NH⁷⁺ at a bond length of 0.25: from a local energy fitted at a few configurations to a proof

An electron moves around two fixed nuclei on the z axis: A, of charge 7, at z = −0.125, and B, of charge 1, at z = 0.125. Its distances are a from A and b from B. E is the ground-state energy. In atomic units, without the constant Coulomb energy between A and B,
  H = −∇²/2 + V, with V = −7/a − 1/b.
A large variational calculation gives E ≈ −28.2623 (computed), and the continuum starts at 0. The task is to prove a lower bound without a basis set.

Use the prolate spheroidal coordinates λ = 4(a + b) and μ = 4(a − b), and let p = λ² − μ², so that λ ≥ 1, −1 ≤ μ ≤ 1 and V = 48μ/p − 64λ/p. The lowest state is unique and has no nodes, so it is a function of λ and μ. With Δ = ∇²,
  |∇λ|² = 64(λ² − 1)/p, |∇μ|² = 64(1 − μ²)/p, ∇λ·∇μ = 0, Δλ = 128λ/p, Δμ = −128μ/p.

The local energy of φ = exp(−S) is
  W = Hφ/φ = V + ΔS/2 − |∇S|²/2.
For any state ψ of this form, integration by parts gives ⟨ψ|H − W|ψ⟩ = ∫|∇ψ − ψ∇φ/φ|²/2 ≥ 0, so E ≥ inf W (Barta's inequality). Here S must be finite inside the region. It may have cusps, but no kink across a surface, which would add a delta function to W. It is easy to choose the coefficients that maximize the lowest W on a sample of configurations, but that proves nothing, since the optimum tends to push W down wherever it is not sampled. So minimize W numerically to find a counterexample, a simple configuration where W is lower, add it to the sample, and optimize again. The coefficients are rounded one at a time, optimizing the rest again. Rounding can lower W a little. The final bound is a round number just below inf W, and its gap to E comes from the printed numbers. Where W can diverge, the constraint is that its leading coefficient is not negative. Limits are for ε → 0⁺.

Take S = αλ + βμ + γ ln(3 − μ) + δ ln(0.5 + λ), for which
  W = 64(α − 1)λ/p + 16(3 − 4β)μ/p + 64δλ/(p(0.5 + λ)) − 32δ(λ² − 1)/(p(0.5 + λ)²) + 64γμ/(p(3 − μ)) − 32γ(1 − μ²)/(p(3 − μ)²) − 32(α + δ/(0.5 + λ))²(λ² − 1)/p − 32(1 − μ²)(β − γ/(3 − μ))²/p.
The last two terms of S were picked by scanning about 30 simple ones, with constants sized from the variational wave function. That scan already optimized S over all configurations, and proved E ≥ −28.319 with
  S = 0.935λ + 1.0324μ + 0.75 ln(3 − μ) − 0.04 ln(0.5 + λ).
Here the coefficients are found again from a sample, and the known optimum's gap to E sets how finely to round, and when to stop.

Begin with a sample of typical configurations, drawn at random from the variational wave function and moved to the nearest points of a coarse grid:
  λ = 3, μ = 0.5 (0.31 from B): W ≈ −19.2 + 21.943α − 3.6571β + 1.024γ + 3.881δ − (5.409α + 1.5454δ)² − (1.6562β − 0.66246γ)²
  λ = 3, μ = −1 (on the axis, 0.25 from A): W ≈ −30 + 24α + 8β − 2γ + 4.245δ − (5.657α + 1.616δ)²
  λ = 1.2, μ = −1 (on the axis, 0.025 from A): W ≈ −283.636 + 174.545α + 145.455β − 36.3636γ + 91.6011δ − (5.65685α + 3.32756δ)²
  λ = 1, μ = −0.5 (between A and B, 0.063 from A): W = −32β² + 128βγ/7 − 128γ²/49 + 256α/3 + 128β/3 − 2176γ/147 + 512δ/9 − 352/3
  λ = 2, μ = −0.5 (0.19 from A): W ≈ −40.533 + 34.133α + 8.5333β − 2.9605γ + 9.5573δ − (5.0596α + 2.0239δ)² − (2.5298β − 0.72281γ)²

Round 1. The best coefficients for the sample are about δ = 0.25, γ = −1.6, β = 0.5168 and α = 0.7048, and the lowest W in it is then −27.592. That is above the computed E, so W must be lower somewhere else.
A counterexample is λ = 1 + ε, μ = 1 (at B), where
  εW → 32α − 32β + 16γ + 64δ/3 − 8.
With these coefficients that is −22, so W → −∞. Add it to the sample.

Round 2. The best coefficients for the sample are about δ = −0.0424, γ = 0.737, β = 1.026 and α = 0.9359, and the lowest W in it is then −28.293.
A counterexample is λ = 1, μ = ε − 1 (at A), where
  εW → 32α + 32β − 8γ + 64δ/3 − 56.
With these coefficients that is −0.020, so W → −∞. Add it to the sample.

Round 3. The best coefficients for the sample are about δ = −0.0429, γ = 0.739, β = 1.0271 and α = 0.93632, and the lowest W in it is then −28.296.
A counterexample is λ = 1, μ = −0.9 (between A and B, 0.013 from A), where
  W ≈ −564.21 + 336.84α + 303.16β − 79.837γ + 224.56δ − (5.6569β − 1.4505γ)².
With these coefficients that is −28.529. Add it to the sample.

Round 4. The best coefficients for the sample are about δ = −0.043, γ = 0.741, β = 1.0284 and α = 0.9366, and the lowest W in it is then −28.301.
A counterexample is λ = 1, μ = 0.98 (between A and B, 0.0025 from B), where
  W ≈ −428.28283 + 1616.1616α − 1583.8384β + 776.23604γ + 1077.4411δ − (5.6568542β − 2.8004229γ)².
With these coefficients that is −28.550. Add it to the sample.

Round 5. The best coefficients for the sample are about δ = −0.043, γ = 0.742, β = 1.0286 and α = 0.9366, and the lowest W in it is then −28.302.
A counterexample is λ = 1, μ = −0.8 (between A and B, 0.025 from A), where
  W = −32β² + 320βγ/19 − 800γ²/361 + 1600α/9 + 1280β/9 − 128800γ/3249 + 3200δ/27 − 2560/9.
With these coefficients that is −28.382. Add it to the sample.

Round 6. The best coefficients for the sample are about δ = −0.044, γ = 0.745, β = 1.0303 and α = 0.93736, and the lowest W in it is then −28.305.
A counterexample is λ = 1, μ = 0.94 (between A and B, 0.0075 from B), where
  W ≈ −162.1993 + 549.8282α − 516.8385β + 243.3517γ + 366.5521δ − (5.656854β − 2.746046γ)².
With these coefficients that is −28.449. Add it to the sample.

Round 7. The best coefficients for the sample are about δ = −0.044, γ = 0.746, β = 1.0305 and α = 0.93735, and the lowest W in it is then −28.306.
A counterexample is λ = 1, μ = −0.7 (between A and B, 0.038 from A), where
  W ≈ −191.3725 + 125.4902α + 87.84314β − 26.07886γ + 83.66013δ − (5.656854β − 1.52888γ)².
With these coefficients that is −28.343. Add it to the sample.

Round 8. The best coefficients for the sample are about δ = −0.042, γ = 0.74, β = 1.028 and α = 0.93643, and the lowest W in it is then −28.308.
A counterexample is λ = 2.3, μ = 0.9 (0.18 from B), where
  W ≈ −23.21 + 32.86α − 12.86β + 5.815γ + 7.826δ − (5.536α + 1.977δ)² − (1.165β − 0.5547γ)².
With these coefficients that is −28.325. Add it to the sample.

Round 9. The best coefficients for the sample are about δ = −0.037, γ = 0.74, β = 1.028 and α = 0.9331, and the lowest W in it is then −28.311.
A counterexample is λ = 1.6, μ = 0.9 (0.088 from B), where
  W ≈ −33.8286 + 58.5143α − 32.9143β + 14.8856γ + 21.3955δ − (5.34095α + 2.54331δ)² − (1.86394β − 0.887592γ)².
With these coefficients that is −28.334. Add it to the sample.

Round 10. The best coefficients for the sample are about δ = −0.039, γ = 0.741, β = 1.028 and α = 0.9345, and the lowest W in it is then −28.311.
A counterexample is λ = 2, μ = −0.8 (0.15 from A), where
  W ≈ −49.524 + 38.095α + 15.238β − 4.2475γ + 10.667δ − (5.3452α + 2.1381δ)² − (1.8516β − 0.48727γ)².
With these coefficients that is −28.327. Add it to the sample.

Round 11. The best coefficients for the sample are about δ = −0.04, γ = 0.746, β = 1.0306 and α = 0.9349, and the lowest W in it is then −28.312.
No configuration is much lower now. With S = 0.9349λ + 1.0306μ + 0.746 ln(3 − μ) − 0.04 ln(0.5 + λ), the inequality W ≥ −28.32, with its denominators cleared, was verified rigorously for all configurations by Bernstein subdivision. That proves E ≥ −28.32, which leaves a gap of 0.058 to the computed E. This bound is worse than the −28.319 that the scan had already proved. Without rounding, the lowest W in the sample could reach −28.311 (computed). So no coefficients can give more than about that, and the rest of the gap needs more terms.